Frustration among twelve commuting Pauli strings on five qubits

Each site has a spin ½ with Pauli matrices X, Y, Z, and a string is a product of these. Using the relations among its commuting terms, find the lowest eigenvalue E₀ of
  (a) H = Z₁X₂ + Z₁Y₃ − X₂Y₃ + Y₄Y₅ − Z₁X₄Z₅ − 2X₂Z₄X₅ − 2X₂X₄Z₅ − 2Y₃X₄Z₅ + Y₁Z₂Z₃Y₅ − 2Z₁X₂Y₄Y₅ − Z₁Y₃Y₄Y₅ + 2X₂Y₃Y₄Y₅
  (b) H = −X₁X₂ + 2X₁Y₃ − X₂Y₃ + Y₄Y₅ − X₁X₄X₅ − X₁Z₄Z₅ − X₂X₄X₅ − 2Y₃Z₄Z₅ − 2Z₁Z₂X₃Y₄ − 2Y₁Y₂X₃Y₅ − 2X₁X₂Y₄Y₅ − 2X₁Y₃Y₄Y₅
  (c) H = −Y₁X₂ + Y₁Z₃ − X₂Z₃ − Y₄Y₅ + Y₁Z₄X₅ − Y₁X₄Z₅ − X₂Z₄X₅ + X₂X₄Z₅ − Z₃Z₄X₅ − X₁Y₂Y₃Y₅ − Y₁X₂Y₄Y₅ − Y₁Z₃Y₄Y₅
  (d) H = 5Z₁Z₂ − 3Z₁X₃ − 3Z₂X₃ + 2X₄Y₅ − 3Z₁Y₄X₅ − 4Z₂Z₄Z₅ − 5Z₂Y₄X₅ − 3X₃Z₄Z₅ − 2X₃Y₄X₅ − 2Y₁X₂Z₃Y₅ − 4Y₁Y₂Y₃Y₅ − 5Z₁Z₂X₄Y₅

(a) Give each string the sign that H favours: g₁ = −Z₁X₂, g₂ = −Z₁Y₃, g₃ = X₂Y₃, g₄ = −Y₄Y₅, g₅ = Z₁X₄Z₅, g₆ = X₂Z₄X₅, g₇ = X₂X₄Z₅, g₈ = Y₃X₄Z₅, g₉ = −Y₁Z₂Z₃Y₅, g₁₀ = Z₁X₂Y₄Y₅, g₁₁ = Z₁Y₃Y₄Y₅, g₁₂ = −X₂Y₃Y₄Y₅. With the projectors uₖ = (1 − gₖ)/2,
  H = −17 + 2u₁ + 2u₂ + 2u₃ + 2u₄ + 2u₅ + 4u₆ + 4u₇ + 4u₈ + 2u₉ + 4u₁₀ + 2u₁₁ + 4u₁₂.

Where a product is −1, at least one factor is −1. Among the frustrated products are
  g₂g₅g₈ = (−Y₃X₄Z₅)(Y₃X₄Z₅) = −1, so u₂ + u₅ + u₈ ≥ 1
  g₄g₆g₇ = (−X₂X₄Z₅)(X₂X₄Z₅) = −1, so u₄ + u₆ + u₇ ≥ 1
  g₆g₈g₁₂ = (X₂Y₃Y₄Y₅)(−X₂Y₃Y₄Y₅) = −1, so u₆ + u₈ + u₁₂ ≥ 1
With weights 2, 2 and 2 they add up to 2u₂ + 2u₄ + 2u₅ + 4u₆ + 2u₇ + 4u₈ + 2u₁₂ ≥ 6. No coefficient exceeds H's, so E₀ ≥ −17 + 6 = −11.

The strings g₁, g₂, g₄, g₅ and g₉ are independent, so some state has g₁ = g₂ = g₄ = g₉ = 1, g₅ = −1. In it
  g₃ = g₁g₂ = 1
  g₆ = g₁g₄g₅ = −1
  g₇ = −g₁g₅ = 1
  g₈ = −g₂g₅ = 1
  g₁₀ = g₁g₄ = 1
  g₁₁ = g₂g₄ = 1
  g₁₂ = g₁g₂g₄ = 1
It pays for g₅ and g₆, and has energy −17 + 2 + 4 = −11. The bounds meet, so E₀ = −11.

(b) Let g₁ = X₁X₂, g₂ = −X₁Y₃, g₃ = X₂Y₃, g₄ = −Y₄Y₅, g₅ = X₁X₄X₅, g₆ = X₁Z₄Z₅, g₇ = X₂X₄X₅, g₈ = Y₃Z₄Z₅, g₉ = Z₁Z₂X₃Y₄, g₁₀ = Y₁Y₂X₃Y₅, g₁₁ = X₁X₂Y₄Y₅, g₁₂ = X₁Y₃Y₄Y₅. Then
  H = −18 + 2u₁ + 4u₂ + 2u₃ + 2u₄ + 2u₅ + 2u₆ + 2u₇ + 4u₈ + 4u₉ + 4u₁₀ + 4u₁₁ + 4u₁₂.

Among the frustrated products are
  g₁g₂g₃ = (−X₂Y₃)(X₂Y₃) = −1, so u₁ + u₂ + u₃ ≥ 1
  g₂g₆g₈ = (−Y₃Z₄Z₅)(Y₃Z₄Z₅) = −1, so u₂ + u₆ + u₈ ≥ 1
  g₅g₈g₁₂ = (−X₁Y₃Y₄Y₅)(X₁Y₃Y₄Y₅) = −1, so u₅ + u₈ + u₁₂ ≥ 1
  g₉g₁₀g₁₁ = (−X₁X₂Y₄Y₅)(X₁X₂Y₄Y₅) = −1, so u₉ + u₁₀ + u₁₁ ≥ 1
With weights 2, 2, 2 and 4 they add up to 2u₁ + 4u₂ + 2u₃ + 2u₅ + 2u₆ + 4u₈ + 4u₉ + 4u₁₀ + 4u₁₁ + 2u₁₂ ≥ 10, so E₀ ≥ −18 + 10 = −8.

The strings g₁, g₂, g₄, g₅ and g₉ are independent, so some state has g₁ = g₂ = g₄ = g₅ = g₉ = 1. In it
  g₃ = −g₁g₂ = −1
  g₆ = g₄g₅ = 1
  g₇ = g₁g₅ = 1
  g₈ = −g₂g₄g₅ = −1
  g₁₀ = g₁g₄g₉ = 1
  g₁₁ = −g₁g₄ = −1
  g₁₂ = g₂g₄ = 1
It pays for g₃, g₈ and g₁₁, and has energy −18 + 2 + 4 + 4 = −8. The bounds meet, so E₀ = −8.

(c) Let g₁ = Y₁X₂, g₂ = −Y₁Z₃, g₃ = X₂Z₃, g₄ = Y₄Y₅, g₅ = −Y₁Z₄X₅, g₆ = Y₁X₄Z₅, g₇ = X₂Z₄X₅, g₈ = −X₂X₄Z₅, g₉ = Z₃Z₄X₅, g₁₀ = X₁Y₂Y₃Y₅, g₁₁ = Y₁X₂Y₄Y₅, g₁₂ = Y₁Z₃Y₄Y₅. Then
  H = −12 + 2u₁ + 2u₂ + 2u₃ + 2u₄ + 2u₅ + 2u₆ + 2u₇ + 2u₈ + 2u₉ + 2u₁₀ + 2u₁₁ + 2u₁₂.

Among the frustrated products are
  g₁g₅g₇ = (−X₂Z₄X₅)(X₂Z₄X₅) = −1, so u₁ + u₅ + u₇ ≥ 1
  g₁g₆g₈ = (X₂X₄Z₅)(−X₂X₄Z₅) = −1, so u₁ + u₆ + u₈ ≥ 1
  g₄g₅g₆ = (−Y₁X₄Z₅)(Y₁X₄Z₅) = −1, so u₄ + u₅ + u₆ ≥ 1
  g₄g₇g₈ = (X₂X₄Z₅)(−X₂X₄Z₅) = −1, so u₄ + u₇ + u₈ ≥ 1
With weights 1, 1, 1 and 1 they add up to 2u₁ + 2u₄ + 2u₅ + 2u₆ + 2u₇ + 2u₈ ≥ 4, so E₀ ≥ −12 + 4 = −8.

The strings g₁, g₂, g₄, g₅ and g₁₀ are independent, so some state has g₁ = g₄ = −1, g₂ = g₅ = g₁₀ = 1. In it
  g₃ = −g₁g₂ = 1
  g₆ = −g₄g₅ = 1
  g₇ = −g₁g₅ = 1
  g₈ = g₁g₄g₅ = 1
  g₉ = g₂g₅ = 1
  g₁₁ = g₁g₄ = 1
  g₁₂ = −g₂g₄ = 1
It pays for g₁ and g₄, and has energy −12 + 2 + 2 = −8. The bounds meet, so E₀ = −8.

(d) Let g₁ = −Z₁Z₂, g₂ = Z₁X₃, g₃ = Z₂X₃, g₄ = −X₄Y₅, g₅ = Z₁Y₄X₅, g₆ = Z₂Z₄Z₅, g₇ = Z₂Y₄X₅, g₈ = X₃Z₄Z₅, g₉ = X₃Y₄X₅, g₁₀ = Y₁X₂Z₃Y₅, g₁₁ = Y₁Y₂Y₃Y₅, g₁₂ = Z₁Z₂X₄Y₅. Then
  H = −41 + 10u₁ + 6u₂ + 6u₃ + 4u₄ + 6u₅ + 8u₆ + 10u₇ + 6u₈ + 4u₉ + 4u₁₀ + 8u₁₁ + 10u₁₂.

Among the frustrated products are
  g₁g₂g₃ = (−Z₂X₃)(Z₂X₃) = −1, so u₁ + u₂ + u₃ ≥ 1
  g₁g₅g₇ = (−Z₂Y₄X₅)(Z₂Y₄X₅) = −1, so u₁ + u₅ + u₇ ≥ 1
  g₄g₈g₉ = (−X₃Y₄X₅)(X₃Y₄X₅) = −1, so u₄ + u₈ + u₉ ≥ 1
With weights 4, 6 and 4 they add up to 10u₁ + 4u₂ + 4u₃ + 4u₄ + 6u₅ + 6u₇ + 4u₈ + 4u₉ ≥ 14, so E₀ ≥ −41 + 14 = −27.

The strings g₁, g₂, g₄, g₅ and g₁₀ are independent, so some state has g₁ = g₄ = −1, g₂ = g₅ = g₁₀ = 1. In it
  g₃ = −g₁g₂ = 1
  g₆ = g₁g₄g₅ = 1
  g₇ = −g₁g₅ = 1
  g₈ = −g₂g₄g₅ = 1
  g₉ = g₂g₅ = 1
  g₁₁ = −g₁g₂g₁₀ = 1
  g₁₂ = g₁g₄ = 1
It pays for g₁ and g₄, and has energy −41 + 10 + 4 = −27. The bounds meet, so E₀ = −27.